N-representability conditions beyond T1 and T2: 4 electrons in 6 orbitals of BeO at 2.15 Å

BeO, with its nuclei 2.15 Å apart along z. We keep 4 electrons in 6 localized RHF/cc-pVTZ orbitals, and freeze the other 8. Filled in the mean field: 1 = px(O), 2 = σ(Be–O). Empty: 3 = px(Be), 4 = py(Be), 5 = σ*(Be–O), 6 = pz(Be).

H = Σ h_pq E_pq + ½ Σ (pq|rs)(E_pq E_rs − δ_qr E_ps), where E_pq = a_p†a_q + b_p†b_q, and a and b annihilate up and down electrons. Our bounds are for this finite model, defined by these rounded integrals, with h_pq = h_qp, (pq|rs) = (qp|rs) = (rs|pq) and all others zero. All energies are in millihartree.
h11 = −1884, h22 = −1369, h33 = −967, h44 = −971, h55 = −1716, h66 = −989, h13 = 84, h25 = 357, h26 = −135, h56 = 24
(11|11) = 758, (11|22) = 328, (11|33) = 230, (11|44) = 226, (11|55) = 628, (11|66) = 248, (22|22) = 355, (22|33) = 330, (22|44) = 330, (22|55) = 353, (22|66) = 341, (33|33) = 363, (33|44) = 325, (33|55) = 255, (33|66) = 330, (44|44) = 363, (44|55) = 255, (44|66) = 330, (55|55) = 641, (55|66) = 274, (66|66) = 373
(12|12) = 11, (13|13) = 13, (14|14) = 1, (15|15) = 33, (16|16) = 5, (23|23) = 58, (24|24) = 58, (25|25) = 105, (26|26) = 64, (34|34) = 19, (35|35) = 18, (36|36) = 20, (45|45) = 18, (46|46) = 20, (56|56) = 14
(11|13) = −73, (11|25) = −183, (11|26) = 53, (11|56) = 37, (22|13) = −1, (22|25) = −6, (22|26) = 30, (22|56) = 11, (33|13) = 13, (33|25) = 46, (33|26) = 7, (44|13) = 10, (44|25) = 46, (44|26) = 7, (55|13) = −53, (55|25) = −175, (55|26) = 46, (55|56) = 35, (66|13) = 8, (66|25) = 34, (66|26) = −4, (66|56) = −6
(12|15) = −15, (12|16) = 1, (12|23) = 9, (12|35) = 7, (12|36) = 4, (13|25) = 30, (13|26) = −1, (13|56) = −3, (14|34) = 2, (15|16) = 2, (15|23) = 3, (15|35) = −4, (15|36) = −1, (16|23) = 5, (16|35) = 2, (16|36) = 3, (23|35) = 31, (23|36) = −1, (24|45) = 31, (24|46) = −1, (25|26) = −19, (25|56) = −16, (26|56) = 23, (35|36) = −1, (45|46) = −1

We want a narrow window on the energy E of the lowest singlet. What should we reach for if even the three-index conditions T1 and T2 aren't enough? The variational 2-RDM (two-electron reduced density matrix) lower bound, or bootstrap, is a semidefinite program. Its unknowns are the one- and two-body moments (expectation values), and it minimizes ⟨H⟩ under conditions that the true state meets. The moments that it finds, the minimizer, need not be those of any state. They can be taken real, and averaged over spin rotations and the changes of orbitals' signs that leave H unchanged. We start with the sum rules ⟨N⟩ = 4, ⟨E_pq N⟩ = 4⟨E_pq⟩ and ⟨S²⟩ = 0, and with ⟨O†O⟩ ≥ 0 for every O that removes two electrons (the P condition), adds two (Q) or moves one (G). Once we have added the three-index conditions, we set a target for the gap. At each step we try several further conditions, and keep the cheapest that meets the target, or else the cheapest that gains at least two thirds as much as the best.

For orbital 1, say, α1 = a1†a1, β1 = b1†b1, n1 = E11, q1 = n1 − 1, S1 is its spin, and s1 and d1 project on single and double occupation. A configuration lists the number of electrons in each orbital. The upper bound comes from a trial state, here the lowest singlet eigenvector, at −4201.781. Its main configurations, with their weights rounded down, are 120010 41.8%, 110011 25.2%, 120001 21.3%, 110020 8.4%, 110002 1.4%, 100012 0.63%. Numbers are computed in floating point unless they are called proved. Proved bounds are rounded outwards. Unproved energies and gains can be off by 1 in their last digit, as we round them so that they add up. Working uses the printed numbers, an expectation value given without working uses the unrounded moments, and a 0 may be a small number rounded.

P, Q and G give −4210.949, which leaves a gap of 9.168. We show a few of the moments, rounded, in units of 10⁻⁴. We mostly pick ones that differ a lot from the trial state's, or that a test below depends on.
moment | meaning | trial state | minimizer
d3 | px(Be) doubly occupied | 41 | 87
n3 | electrons in px(Be) | 101 | 546
q1 | excess electrons in px(O) | −18 | 694
s1 | px(O) singly occupied | 9981 | 8874
S1·S3 | spin correlation of px(O) and px(Be) | 0 | −372
E52² | a pair from σ(Be–O) to σ*(Be–O) | −263 | −1101
E31E52 | electrons from px(O) to px(Be) and from σ(Be–O) to σ*(Be–O) | −300 | −1707
Against the trial state, the minimizer changes the terms of H that move no electrons by −7.55. Among the others, it saves most on moving a pair from σ(Be–O) to σ*(Be–O) (−8.80), then two electrons from px(O) and σ(Be–O) to px(Be) and σ*(Be–O) (−8.21).

Erdahl's T1 condition is ⟨O†O + OO†⟩ ≥ 0 for any sum O of products of three annihilators. The three-body terms cancel. T2 is like T1, but for products of a creator followed by two annihilators. The negative eigenvalues of the whole T1 matrix, over spin orbitals, add up to −1761 in those units, with most weight on products of the orbitals 116 (11%), 226 (9%), 223 (9%) and 115 (8%). Those of T2 add up to −9577, led by 2†15 (7%), 1†25 (5%), 2†12 (4%) and 2†25 (4%).

To find the numbered tests, we scan thousands of simple inequalities at the minimizer, and pick a few that it breaks, favouring short ones with a large estimated gain.

(1) X = β1 + β3 − α3 takes integer values, so X(X − 1) ≥ 0.
⟨½X(X − 1)⟩ = ⟨α3 − β1α3 + β1β3 − α3β3⟩ = 273 − 249 + 1 − 87 = −62, which is impossible. The trial state gives 9.5.

T2′ extends T2 by letting each of its two squares add its own single annihilators, on any of the same orbitals, to O.
Adding all of T1, which costs 2695, leaves 5.831. Adding all of T2′ as well, which costs 30201, leaves 0.377.

Step 1. Together they give −4202.158, which leaves a gap of 0.377. We set a target of 0.015.
moment | meaning | trial state | minimizer
q1 | excess electrons in px(O) | −18 | 67
s1 | px(O) singly occupied | 9981 | 9881
S1·S3 | spin correlation of px(O) and px(Be) | 0 | −35
E52² | a pair from σ(Be–O) to σ*(Be–O) | −263 | −305
E31E52 | electrons from px(O) to px(Be) and from σ(Be–O) to σ*(Be–O) | −300 | −470
Against the trial state, the minimizer changes the terms of H that move no electrons by +0.16. Among the others, it saves most on moving two electrons from px(O) and σ(Be–O) to px(Be) and σ*(Be–O) (−1.00), then a pair from σ(Be–O) to σ*(Be–O) (−0.44), then an electron from σ(Be–O) to σ*(Be–O) (−0.39).

We can ask that a few orbitals have a positive reduced density matrix, with only the electron numbers and spins that the other orbitals can complete. Its higher moments are new unknowns, shared with any other condition on those orbitals.
A condition's cost is its number of Lagrange multipliers: one for an equation or inequality, and r(r + 1)/2 for each spin block with r rows, which makes 2034 for P, Q and G. Its least eigenvalue is that of its matrix at the current minimizer, in the moments' units, with a row for each distinct product of operators. Its gain is the rise in the bound when we add it and solve again. A density matrix has a row for each allowed state. Higher moments are chosen to make the least eigenvalue as large as possible, even where kept conditions share them.
To search for good orbitals for a type and size of condition, we find its least eigenvalue on up to 20 sets, and try those where it is lowest.
condition | cost | least eigenvalue | gain
density matrix of {2,5,6} | 91 | −0.46 | 0.025
density matrix of {1,2,3,5} | 507 | −0.85 | 0.302
density matrix of {1,2,3,6} | 507 | −0.59 | 0.085
density matrix of {1,3,5,6} | 507 | −0.57 | 0.097
density matrices of all triples | 1820 | −0.46 | 0.033
We keep the density matrix of {1,2,3,5}, and the gap falls to 0.075.

Step 2. The unit is now 10⁻⁵.
moment | meaning | trial state | minimizer
q1 | excess electrons in px(O) | −176 | 67
s1 | px(O) singly occupied | 99810 | 99480
S1·S3 | spin correlation of px(O) and px(Be) | 0 | −68
E52² | a pair from σ(Be–O) to σ*(Be–O) | −2632 | −2748
E31E52 | electrons from px(O) to px(Be) and from σ(Be–O) to σ*(Be–O) | −2996 | −3283

The Brillouin conditions are ⟨[H, E_pq]⟩ = 0, which holds in any eigenstate.
condition | cost | least eigenvalue | gain
Brillouin conditions | 15 | – | 0.000
density matrix of {2,5,6} | 91 | −1.4 | 0.013
density matrix of {1,2,5,6} | 507 | −1.2 | 0.057
density matrix of {1,3,5,6} | 507 | −0.71 | 0.026
density matrix of {2,3,5,6} | 507 | −0.83 | 0.036
density matrix of {2,4,5,6} | 507 | −0.83 | 0.019
We keep the density matrix of {1,2,5,6}, and the gap falls to 0.018.

We stop here, as the bound is within 0.03 of the exact energy.

These two additions cost 1014, and fall short of the target. Leaving out each addition in turn would lose 0.291 and 0.057. With our additions but without T2′, the gap would be 0.217.

For the conditions that we kept, the Lagrange multipliers write H as a constant plus terms with nonnegative expectation values (a sum-of-squares certificate, too long to print). Rounding them and the trial state, checking in exact arithmetic and rounding the result outwards proves −4201.800 ≤ E ≤ −4201.781.
Evaluating the certificate in the trial state shows where the remaining gap is, rounded so as to add up: 0.003 in P, 0.011 in all of T2′, 0.002 in the density matrix of {1,2,3,5} and 0.002 in the density matrix of {1,2,5,6}. The other conditions have under 0.001 each.